Glauber dynamics of the Ising model with mixed couplings on the stack of kagome layers

Every site of the stack of kagome layers (each site has 4 in-plane bonds and 2 interlayer bonds) has a spin + or −. A configuration's weight has a factor 2/3 per in-plane bond with equal spins and 10/9 per interlayer bond with equal spins. At rate 1 each site is redrawn given the rest. Bound the generator's least nonzero decay rate Δ, for all large periodic systems whose sides are multiples of 6 cells.

All bounds and ranges are rounded outwards (lower limits down, upper ones up). The percentage width comes from the printed bounds.

Dobrushin's bound. A one-site difference between two coupled copies heals at rate 1. It spreads to a neighbour no faster than its influence, the total variation by which it changes that neighbour's law. So Δ ≥ 1 − Σ influence. Throughout, outside neighbours are treated as independent, even if shared or adjacent, which only adds cases. A site's law, as one neighbour (the partner) changes, with one row for each value of its odds:
other neighbours | odds +:− without the partner | P(+) if the partner is +, − | influence (decimals rounded up)
in-plane bond (largest only):
in-plane +++, interlayer ++ | 800:2187 | 1600/8161, 400/1129 | 0.1583
in-plane ++−, interlayer ++ | 200:243 | 400/1129, 100/181 | 0.1982
in-plane ++−, interlayer +− | 2:3 | 4/13, 1/2 | 5/26
in-plane ++−, interlayer −− | 27:50 | 9/34, 81/181 | 1125/6154
in-plane +−−, interlayer ++ | 50:27 | 100/181, 25/34 | 1125/6154
in-plane +−−, interlayer +− | 3:2 | 1/2, 9/13 | 5/26
in-plane +−−, interlayer −− | 243:200 | 81/181, 729/1129 | 0.1982
in-plane −−−, interlayer −− | 2187:800 | 729/1129, 6561/8161 | 0.1583
interlayer bond (largest only):
in-plane ++++, interlayer + | 160:729 | 1600/8161, 16/97 | 0.0312
in-plane +++−, interlayer + | 40:81 | 400/1129, 4/13 | 684/14677
in-plane +++−, interlayer − | 2:5 | 4/13, 9/34 | 19/442
in-plane ++−−, interlayer + | 10:9 | 100/181, 1/2 | 19/362
in-plane ++−−, interlayer − | 9:10 | 1/2, 81/181 | 19/362
in-plane +−−−, interlayer + | 5:2 | 25/34, 9/13 | 19/442
in-plane +−−−, interlayer − | 81:40 | 9/13, 729/1129 | 684/14677
in-plane −−−−, interlayer − | 729:160 | 81/97, 6561/8161 | 0.0312
With the largest influences rounded up, 1 − (4·0.1982 + 2·19/362) gives Δ ≥ 0.102.

Pairs. Minus the generator is a sum H of projectors hₓ = 1 − (conditional average over site x), which commute unless adjacent, so H² ≥ H + Σ{h,h′} over bonds. Also {h,h′} ≥ −c(h + h′), with c the two sites' maximal correlation given the rest. The largest distinct values:
bond | their odds without each other | joint weights | c²
in-plane | 200:243, 200:243 | [[40000,72900], [72900,59049]] | 0.03928
interlayer | 10:9, 10:9 | [[100,81], [81,81]] | 1539²/(181·162·181·162) = 361/131044
So the largest c on each bond equals the largest influence, and this gains nothing on Dobrushin.

The coefficient of h may depend on the other sites, which h leaves alone. An exact check shows {h,h′} + ah + a′h′ ≥ 0 with these a, listed by the site's odds without its partner, for partner +, −:
interlayer bond: 160:729 → 0.032, 0.032; 729:160 → 0.032, 0.032; 8:45 → 0.027, 0.028; 40:81 → 0.048, 0.047; 10:9 → 0.054, 0.052; 9:10 → 0.052, 0.054; 81:40 → 0.047, 0.048; 45:8 → 0.028, 0.027; 2:5 → 0.043, 0.044; 5:2 → 0.044, 0.043
in-plane bond: 800:2187 → 0.194, 0.148; 2187:800 → 0.148, 0.194; 8:27 → 0.196, 0.131; 200:243 → 0.199, 0.198; 27:50 → 0.213, 0.169; 50:27 → 0.169, 0.213; 243:200 → 0.198, 0.199; 25:6 → 0.114, 0.196; 27:8 → 0.131, 0.196; 6:25 → 0.196, 0.114; 2:3 → 0.207, 0.184; 3:2 → 0.184, 0.207
Over its bonds, a site's a add up, for example, to 2·0.048 + 0.148 + 3·0.199 = 0.841 amid in-plane +++−, interlayer ++; 0.047 + 0.043 + 0.131 + 3·0.207 = 0.842 amid in-plane +++−, interlayer +−; 2·0.054 + 2·0.198 + 2·0.169 = 0.842 amid in-plane ++−−, interlayer ++; 0.052 + 0.052 + 2·0.184 + 2·0.184 = 0.84 amid in-plane ++−−, interlayer +−; 2·0.054 + 2·0.169 + 2·0.198 = 0.842 amid in-plane ++−−, interlayer −−; 0.047 + 0.043 + 0.131 + 3·0.207 = 0.842 amid in-plane +−−−, interlayer +−; 2·0.048 + 0.148 + 3·0.199 = 0.841 amid in-plane +−−−, interlayer −−; 0.032 + 0.027 + 4·0.196 = 0.843 amid in-plane −−−−, interlayer +−. The largest possible sum is 0.843, so Δ ≥ 0.157.

Clusters. A semidefinite program shares the products in H² among the bonds and the connected sets of k sites, so that each set's Σb{h,h′} + Σah is ≥ 0 for every boundary. Then Δ ≥ 1 − Σa, summed over the sets that contain a site.
k | shapes | boundary cases | Δ ≥ (each a constant) | Δ ≥ (each a depends on the neighbours) | unknowns in the latter | seconds
2 | 2 | 133 | 0.102 | 0.161 | 44 | 0.2
3 | 4 | 2235 | 0.507 | 0.528 | 241 | 9.5
Without the positive products of non-neighbours, k = 3 gives 0.528.

Upper bound. Δ ≤ ⟨H²⟩/⟨H⟩ for any test function. Take Σεₓuₓ, with u = 1, −1 on +, − and ε having phases in multiples of π/3 whose differences have mean cosine −1/2 on in-plane bonds and 1 on interlayer bonds (averaging over the pattern's symmetric images gives every such bond that mean). With dₓ = hₓuₓ, the ratio is 1 + 2Σ_bonds Re(ε*ε′)⟨dd′⟩/Σ_sites |ε|²⟨d²⟩. Each average lies between its extremes over all boundary conditions of a surrounding patch:
patch | ⟨d²⟩ | ⟨dd′⟩ in-plane | ⟨dd′⟩ interlayer | Δ ≤
12 sites (0.08 s) | 0.794 to 0.904 | 0.142 to 0.165 | −0.0431 to −0.0336 | 0.612
14 sites (0.1 s) | 0.803 to 0.902 | 0.143 to 0.165 | −0.0431 to −0.034 | 0.608
20 sites (3 s) | 0.841 to 0.891 | 0.146 to 0.163 | −0.0429 to −0.035 | 0.594
Per cell, the last is 1 + (−6·0.146 − 6·0.035)/(3·0.891). So 0.528 ≤ Δ ≤ 0.594, a width of 11% of the upper bound.